Bound states of a waveguide junction with three leads

· ↑ · A ·
· B C D E
← F · G ·
· ↓ · · ·

The lettered columns are 5, 4, 3 and 3 wide, and the rows, from the top, 4, 3 and 5 high. Each arrow continues its row or column to infinity. With hard walls, bound the eigenvalues λₙ of −∇² below the continuum.

Bounds are rounded outwards (lower ones down, upper ones up). Gaps and binding energies come from the printed numbers.

The leads are 5 wide, so the continuum's edge is π²/25 = 0.3947842. Cutting off the leads and separating these pieces, with Neumann conditions on all sides that aren't entirely wall, can only lower any level that lies below the edge:

piece | size | hard on | levels/π²
A | 3×4 | left, right, top | too high: (1/3)² + (1/8)² = 73/576
B | 5×3 | left | (1/10)² + 0 = 1/100; too high: (3/10)² + 0 = 9/100
C | 4×3 | bottom, top | too high: 0 + (1/3)² = 1/9
DE | 6×3 | right | (1/12)² + 0 = 1/144; too high: (1/4)² + 0 = 1/16
F | 5×5 | right | (1/10)² + 0 = 1/100; too high: (1/10)² + (1/5)² = 1/20
G | 3×5 | left, right, bottom | too high: (1/3)² + (1/10)² = 109/900

With three values below 1/25, at most three levels lie there. Hard walls around BF give 89/1600, too high to show binding.

Cut each lead off. A hard wall at the cut raises the levels. A Robin wall with the coefficient κ = √(t − ε), where t is that lead's threshold, can only lower any level that lies below the energy ε. With ε at the edge, finite elements (Lehmann–Goerisch from below, Ritz from above) bracket the count:

lead kept, in widths | Robin levels ≥ | hard levels ≤ | count | time
0 | 0.1578, 0.3939, 0.7272 | 0.5258 | 0 to 2 | 0.3 s
1/2 | 0.2909, 0.4126 | 0.3408, 0.5382 | 1 | 0.4 s
3/2 | 0.3087, 0.4024 | 0.3113, 0.4371 | 1 | 0.3 s

Putting ε at the level gives the lower bound below, and trial tails that decay at the rate κ give the upper one. Binding is the edge minus the upper bound.

n | κ | lower | upper | binding/edge | gap/binding
1 | 0.2911 | 0.310004 | 0.310012 | 21.5% | 0.0094%

So exactly one level lies below the edge. The maps give the trial probabilities in percent (uncertified).

n = 1, with 29% in the leads:
 ·  · <1  ·
14 <1 <1 <1
57  · <1  ·